The vertical singlet–triplet gap of 2,2′-bipyrrole, by partitioning

2,2′-Bipyrrole, C₈H₈N₂, has the SMILES c1c[nH]c(-c2ccc[nH]2)c1, whose order numbers its heavy atoms. It is held planar, with these (y, z) in Å and their images under (y, z) → (−y, −z): C1 (−0.66, −2.91), C2 (0.71, −2.85), N3 (1.07, −1.53), C4 (−0.05, −0.72), C6 (1.15, 1.58). Hydrogens lie on the outer bisectors, with C–H = 1.09 Å and N–H = 1.01 Å. Ĥ is the Coulomb Hamiltonian of 8 of its 12 valence π electrons (62 electrons in all are frozen) in 8 orbitals: π₃² π₄² π₅² π₆² of Hartree–Fock (RHF) in 6-31G, and the 4 virtual π combinations closest to the STO-3G space. Its rounded integrals define a finite-basis problem, not the continuum one. Energies are in mEh, with totals counted from E(RHF) = −416.309 Eh. The Fock levels are π₃ −355 (17% each on C4 and C5), π₄ −351, π₅ −344 (24% each on C1 and C7), π₆ −247 (18% each on C2 and C8), π₇ 211 (15% each on C10 and C6), π₈ 322 (20% each on C2 and C8), π₉ 349 (23% each on C1 and C7) and π₁₀ 414 (25% each on C4 and C5). Percentages are uncertified weights of orbitals on atoms and, below, of vectors in excitations i → a of the RHF determinant (only the largest are listed). The active orbitals are then relaxed to minimize the mean energy of the two states below (CASSCF), and keep their names.

Bound G = E(triplet) − E(singlet) between the lowest states of each spin in these orbitals (labels in C₂h), from growing sets of perturbatively selected configurations. Bounds are rounded outwards. Widths are taken from the printed bounds; other table entries, intermediate steps and diagnostics use unrounded values.

As an exception, the bounds on G come from the printed bounds on the two energies. The Ritz bound U is rounded up.

Each set starts from the heaviest configuration in its spin's lowest state, as found by an untimed diagonalization. The kept configurations give a Ritz bound U, with residual r. Replacing Ĥ's block among the others by anything smaller gives a lower bound, as a small Schur complement. Two choices are a flat floor q, and a scaled diagonal U + κ(D − U), with D each configuration's mean energy. The best q and κ are found from that whole block, and proved by Cholesky factorizations. For small r, the scaled bound is usually about U − e₂/κ, where e₂ = Σr²/(D − U) is the second-order correction.

The singlet (900 ¹Ag states) starts from RHF's occupations. Its largest second-order terms are 5.19 (π₃ π₆ → π₇ π₁₀), 4.52 (π₆² → π₇²) and 4.37 (π₃² → π₇²). With a residual norm of 237.16 and q = 161, the flat bound is 81.16 − √(79.84² + 237.16²) ≈ −169.1.
kept | ms | U | ‖r‖ | q | flat bound | e₂ | κ | scaled bound | state that limits κ
1 | 230 | 1.4 | 237 | 161 | −169.1 | 72.7 | 0.28 | −150.0 | 18% π₆² → π₇²
5 | 220 | −12.8 | 220 | 175 | −158.4 | 58.0 | 0.33 | −134.4 | 22% π₅ → π₇
21 | 220 | −40.7 | 180 | 197 | −155.6 | 34.3 | 0.40 | −122.0 | 21% π₅ → π₇
68 | 210 | −70.2 | 87.3 | 249 | −102.0 | 5.30 | 0.47 | −83.4 | 3.2% π₄² π₆² → π₇² π₉²
176 | 230 | −74.0 | 58.1 | 287 | −154.0 | 2.15 | 0.54 | −78.6 | 4.0% π₅ π₆² → π₇ π₈²
405 | 450 | −76.04 | 26.3 | 327 | −78.80 | 0.405 | 0.65 | −76.73 | 5.8% π₃ π₅² → π₈ π₉ π₁₀
With 176 kept, the scaled bound is 2.1 under the uncertified −76.484, and the flat one 78. Plain U − e₂ is no bound: with 1 kept it gives −71.3, above that −76.484.

The triplet (1184 ³Bu states) starts from π₆ → π₇. Left outside is a state that is 38% π₄ → π₇, too low for a useful κ. With a residual norm of 217.10 and q = 129, the flat bound is 139.34 − √(10.34² + 217.10²) ≈ −78.1.
kept | ms | U | ‖r‖ | q | flat bound | e₂ | κ | scaled bound | state that limits κ
1 | 300 | 149.7 | 217 | 129 | −78.1 | – | – | – | 38% π₄ → π₇
6 | 660 | 122.4 | 207 | 220 | −44.1 | 58.7 | 0.27 | −8.6 | 27% π₆ → π₉
23 | 500 | 105.9 | 196 | 224 | −66.0 | 46.7 | 0.31 | −11.4 | 34% π₆ → π₉
82 | 510 | 75.3 | 132 | 248 | −25.5 | 19.0 | 0.41 | 25.9 | 12% π₃ π₆ → π₇ π₉
229 | 490 | 58.8 | 85.9 | 519 | 37.9 | 5.93 | 0.48 | 43.4 | 2.7% π₄ π₅ π₆² → π₇ π₈ π₉ π₁₀
533 | 940 | 53.3 | 46.3 | 609 | 48.7 | 1.43 | 0.59 | 50.5 | 3.7% π₃² π₄ π₅ → π₇² π₉²
With 229 kept, the scaled bound is 8.1 under the uncertified 51.545, and the flat one 14. Plain U − e₂ is no bound: with 6 kept it gives 63.7, above that 51.545. Ignoring the signs outside the kept 229, as Gershgorin's discs do, would cut κ from 0.48 to −0.96.

Factorizations show that no other symmetry of either spin in this space falls below its bound. Row by row, with the better lower bound, G lies in [−79.5, 299.7], [4.2, 256.8], [29.3, 227.9], [96.1, 158.7], [117.4, 137.4] and [126.54, 130.03]. The last is [3.443, 3.539] eV, with a width of 2.7% of the uncertified |G| = 128.0 mEh. In this space the singlet is lower, as row 2 is the first to show.